Sums of squares for the gap of a qutrit chain with a matrix-product ground state

On an infinite chain with the states |0⟩, |1⟩, |2⟩, Ω has amplitudes ⋯A(s₁)A(s₂)⋯, where
A(0) = [[0,2], [−2,0]]
A(1) = [[1,0], [2,1]]
A(2) = [[0,1], [2,0]]
In H = Σhᵢ, each h projects 2 adjacent sites on the kernel of their density matrix in Ω. Bound the bulk gap Δ.

All bounds are rounded outwards (lower ones down, upper ones up). The percentage width comes from the printed bounds, as does the factor after “at least”, which is rounded down.

The entries of A(s₁)A(s₂) give the 2-site states that occur in Ω:
(1,1): −4|00⟩ + 4|01⟩ + 4|02⟩ + |11⟩ − 2|20⟩ + 2|21⟩ + 2|22⟩
(1,2): 2|01⟩ + 2|10⟩ + |12⟩ + |21⟩
(2,1): −2|01⟩ − 2|10⟩ + 4|11⟩ + 2|12⟩ + 2|21⟩
(2,2): −4|00⟩ − 2|02⟩ + 4|10⟩ + |11⟩ + 2|12⟩ + 4|20⟩ + 2|22⟩
They span 4 of 9 dimensions. Products of length 2 span all 2×2 matrices and 3 sites have exactly 4 zero-energy states. So on any longer stretch those differ only by their end indices, and Ω is the infinite chain's only one. The range of h is the orthogonal complement, spanned by these orthogonal vectors (squared norms in brackets):
φ₁ = |02⟩ + |20⟩ − |22⟩ (3)
φ₂ = |01⟩ − |02⟩ − |10⟩ − |12⟩ + |20⟩ + |21⟩ (6)
φ₃ = 3|00⟩ + 2|02⟩ + 2|20⟩ + 4|22⟩ (33)
φ₄ = 4|01⟩ − |02⟩ − 4|10⟩ + 5|12⟩ + |20⟩ − 5|21⟩ (84)
φ₅ = 12|00⟩ + 22|01⟩ − 3|02⟩ + 22|10⟩ + 66|11⟩ − 44|12⟩ − 3|20⟩ − 44|21⟩ − 6|22⟩ (9394)

The transfer map E(X) = ΣA(s)XA(s)ᵀ is [[1,0,0,5], [2,1,−2,0], [2,−2,1,0], [12,2,2,1]] on X₁₁,X₁₂,X₂₁,X₂₂. From (x − 3)(x − 9)(x² + 8x + 11) = 0 its top eigenvalue is λ = 9, with left eigenvector L = [[8,1], [1,5]] and right R = [[5,1], [1,8]]. The next in modulus is −6.24, so the correlation length is 2.73.

Upper bound. Superpose, with phases zˣ = e^(ikx), the states in which site x has B in place of A, where B(0) = 2e₁₂, B(1) = e₁₁, B(2) = e₁₂ in matrix units eᵢⱼ. A term of H feels only the copies with B under it, and each φ with N ≠ 0 contributes:
φ | N = ⟨φ|BA + zAB⟩ | tr(N†LNR)/‖φ‖²
φ₂ | −3ze₁₂ | 96
φ₄ | −3ze₁₂ − 18ze₂₁ | 732/7
φ₅ | 66ze₁₁ − 66ze₂₂ | 15444/427
The sum 101088/427, over λ²tr(LR) = 6642, is the energy per site: 624/17507 at k = π. Less their component 1/2 along Ω, copies 0,1,2,3 sites apart overlap by 39/164, −91/492, 0.129, −0.0905, and the Fourier sum of all overlaps is the squared norm per site, 477/328. So Δ ≤ 0.0246. The single mode Σₓe^(ikx)(Oₓ − ⟨O⟩)Ω with O = |0⟩⟨2| and k = π gives 0.175. Optimizing B on 1, 2, 3, 4, 5 sites (8, 24, 72, 216, 648 parameters, 2 s) gives Δ ≤ 0.0237, 0.0226, 0.0221, 0.0218, 0.0217 at k = π.

Lower bounds. Let εₘ be the least nonzero level of m consecutive terms with open ends. Terms more than 1 apart commute, so their products are ≥ 0, and ‖h‖ ≤ 1. Squaring the block and adding its translates, as Knabe did, then gives Δ ≥ (mεₘ − 1)/(m − 1), which no length below makes positive. More flexibly, a semidefinite program makes Σᵢⱼhᵢhⱼ/(m − |i − j|) − γΣhᵢ/m + Y⊗1 − 1⊗Y ≥ 0 on the block, where Y acts on the excited states of m − 1 terms, within each class of strings that they connect. Over all translates Y cancels and only distant products are missing, so H² ≥ γH and Δ ≥ γ.
m | largest matrix | εₘ ≥ | unknowns in Y | γ | seconds
2 | 27 | 0.0627 | 15 | fails (≈ −0.40) | 0.01
3 | 81 | 0.0651 | 276 | fails (≈ −0.010) | 0.1
4 | 243 | 0.0469 | 3003 | 0.0137 | 7

What mattered at m = 4. Each version of that inequality is limited by a worst block state (uncertified), whose products at distance 0, 1, … add up to about the best γ, in units of its energy. With Y = 0 it has 20, 30, 30, 20% of its energy on successive terms, whereas Y forces equal shares.
version | products by distance | γ
Y = 0 | 1.000, −1.293, 0.046, 0.008 | none
no products beyond distance 1 | 1.000, −1.280 | none
full | 1.0000, −1.0320, 0.0380, 0.0077 | 0.0137

So 0.0137 ≤ Δ ≤ 0.0217, a width of 37% of the upper bound. The level ε₄ exceeds Δ by a factor of at least 2.1. A ring of 9 sites has gap 0.0428 (uncertified), but these bounds are for the infinite chain.